Weighted cluster bounds for the Hubbard model on the Kekulé honeycomb lattice at n = 1

Spin-½ electrons move on an infinite two-dimensional lattice with sites A, B, C, D, E and F in each cell. Each cell's bonds, with the far end's cell offset in brackets, are of two types:
  α (in hexagons): A–B, A–F, B–C, C–D, D–E, E–F, with t = 1
  β (between hexagons): A–D(1,0), B–E(0,1), F–C(1,−1), with t = 0.3
Each site has three bonds.

  H = −Σ_bonds t T_ij + Σ_sites (U/2) q_i²,

with T_ij = Σ_σ (c†_iσ c_jσ + h.c.) and q_i = n_i − 1. Here U = 6. There is n = 1 electron per site, and e is the ground-state energy per site. How well do clusters of 2 to 8 sites, and stars, bound e from below?

Bounds are rounded outwards (lower ones down, upper ones up), and levels are rounded down unless marked “about”. Unless stated otherwise, gaps and percentages come from the printed numbers.

Single bonds. Sharing each site's terms equally among its bonds writes H as a sum of two-site operators h.
  α, 6 per cell: h = −T_12 + (q_1² + q_2²). Its covalent and even ionic singlets form [[0, −2], [−2, 2]]. With N = 0 to 4 electrons the lowest levels are 2, 0, 1 − √5 ≥ −1.2361, 0 and 2.
  β, 3 per cell: h = −0.3 T_12 + (q_1² + q_2²). Its covalent and even ionic singlets form [[0, −0.6], [−0.6, 2]]. The levels are 2, 0.7, 1 − 0.2√34 ≥ −0.1662, 0.7 and 2.
The minima add, so e ≥ [6 × (−1.2361) + 3 × (−0.1662)]/6 = −1.3192.

Stars. Give each site its own terms and half of each of its bonds. Its neighbours then enter through a single orbital 2, with hopping ½√(Σt²).
  Σt² = 2 × 1² + 0.3², so h = −√0.5225 T_12 + 3 q_1², with lowest levels 3, 1.5 − 0.05√1109 ≥ −0.1651, 1.5 − 0.1√434 ≥ −0.5833, 1.5 − 0.05√1109 ≥ −0.1651 and 3 for N = 0 to 4.
So e ≥ 6 × (−0.5833)/6 = −0.5833.

Upper bounds come from trial states. Uncorrelated sites, filled at random so as to minimize just the on-site terms, have energy 0. A Hartree–Fock state (local spins up to 0.44, hardly any net spin) gives e ≤ −0.3380. Separate strips holding 7/9 of the bonds, in matrix-product states of bond dimension 50, give e ≤ −0.4441. A gap is the distance from a lower bound to −0.4441, relative to the energy 0.4441 gained over the uncorrelated sites.

Anderson's clusters. Averaging a ground state over the lattice's symmetries keeps its energy and gives equivalent terms equal means. All sites are equivalent. So if a cluster operator h has the same total coefficient, for each type of term, as one cell of H, then 6e = ⟨h⟩, which is at least the lowest level λ of h over all sectors of particle number and Sᶻ. Particle–hole symmetry makes a chemical potential unnecessary. A cluster's means refer to the lowest state of h, or to a mixture if there are several. The table gives the lower bound on e when each total is shared equally, and when the shares are optimized. Sites are named by position, so B10 is site B of cell (1,0).
row | sites | shape | bonds | largest sector | equal weights | optimized | gap | seconds
(a) | A00 B00 E01 | path | 1α 1β | 9 | −1.2460 | −1.0137 | 128% | <0.1
(b) | A00 B00 C00 E01 | star | 2α 1β | 36 | −0.7601 | −0.5569 | 25% | <0.1
(c) | A00 B00 C00 D00 E01 | tree | 3α 1β | 100 | −0.7195 | −0.5209 | 17% | 0.2
(d) | A00 B00 C00 D01 E01 F01 | tree | 4α 1β | 400 | −0.6446 | −0.5503 | 24% | 0.2
(e) | A00 B00 C00 D00 E00 F00 E01 | 6-ring, one dangling site | 6α 1β | 1225 | −0.5423 | −0.4773 | 7.5% | 1
(f) | A00 B00 C00 D00 D01 E01 F01 | tree | 5α 1β | 1225 | −0.6355 | −0.5167 | 16% | 2
(g) | A00 B00 C00 D00 E00 F00 D01 E01 | 6-ring, two dangling sites | 7α 1β | 4900 | −0.5585 | −0.4773 | 7.5% | 13
(h) | A00 B00 C00 F00 D01 E01 F01 D10 | tree | 5α 2β | 4900 | −0.6819 | −0.5083 | 14% | 13
With equal weights (g) and (h) each lose to some smaller cluster. Optimized, (c) with 5 sites beats every equal-weight row.

Number the sites as listed, from 1. Row (a) has bonds α 12, β 23. Its optimized weights round to
  h = −6 T_12 − 0.9 T_23 + 5.89 q_1² + 12.11 q_2².
With 0, 1, 2, … electrons the lowest levels are about 18.00, 2.20, −6.081, −6.082, −6.081, 2.20, 18.00. The proved minimum gives e ≥ −6.0821/6 ≥ −1.0137.

Row (b) has bonds α 12 23, β 24. Its optimized weights round to
  h = −6(T_12 + T_23)/2 − 0.9 T_24 + 2.84(q_1² + q_3²)/2 + 15.18 q_2² − 0.02 q_4².
The levels are about 18.00, 1.57, −2.40, −3.342, −3.341, −3.342, −2.40, 1.57, 18.00. The proved minimum gives e ≥ −3.3417/6 ≥ −0.5570. A separate certificate, not shown, has less rounded coefficients, and its own minimum over all particle numbers gives −0.5569.

Row (c) has bonds α 12 23 34, β 25. Its optimized weights round to
  h = −2.1 T_12 − 2.99 T_23 − 0.91 T_34 − 0.9 T_25 + 1.13 q_1² + 11.02 q_2² + 5.65 q_3² + 0.22 q_4² − 0.02 q_5².
The levels are about 18.00, 5.26, −1.35, −2.64, −3.125, −3.125, −3.125, −2.64, −1.35, 5.26, 18.00. The proved minimum gives e ≥ −3.1252/6 ≥ −0.5209.

Row (e) has bonds α 12 16 23 34 45 56, β 27. In its certificate, h is the sum over rows of the coefficient times the average of the operators.
operators | equal share | mean at equal shares (uncertified) | optimized coefficient, rounded
T_ij on α bonds, total −6:
  T_12, T_23 | 1/3 | 0.82 | −3.89
  T_16, T_34 | 1/3 | 0.93 | −1.51
  T_45, T_56 | 1/3 | 0.89 | −0.6
q_i², total 18:
  q_1², q_3² | 2/7 | 0.15 | 6.68
  q_2² | 1/7 | 0.19 | 8.49
  q_4², q_6² | 2/7 | 0.16 | 2.28
  q_5² | 1/7 | 0.16 | 0.59
  q_7² | 1/7 | 0.06 | −0.04
The terms that leave no choice add −0.9 T_27.
The levels are about 18.00, 8.24, 3.34, 0.45, −0.97, −2.21, −2.865, −2.863, −2.865, −2.21, −0.97, 0.45, 3.34, 8.24, 18.00. The proved minimum gives e ≥ −2.8650/6 = −0.4775. A separate certificate with less rounded coefficients gives −0.4773. Equal weights let ⟨q_2²⟩ exceed ⟨q_7²⟩ by 0.13, and the optimum brings both to about 0.14.

Reweighting (e) gains 0.0650, or 66% of its gap at equal weights. By the unrounded bounds of separate runs, reweighting only q_i² gives 54% of that gain and only T_ij gives 2%.

The gap 0.0332 of (e) splits among the terms of H by the difference of their uncertified means:
term | coefficient per site | mean in the bound | in the best trial state | part of the gap
T_ij on α bonds | −1 | 0.832 | 0.824 | 0.008
T_ij on β bonds | −0.15 | 0.486 | 0.037 | 0.067
q_i² | 3 | 0.142 | 0.128 | −0.042

Result: −0.4773 ≤ e ≤ −0.4441, a gap of 7.5%. The lower bound comes from the separate certificate for row (e). The best mean-field energy found, −0.3380, is too high by 0.1061 to 0.1393.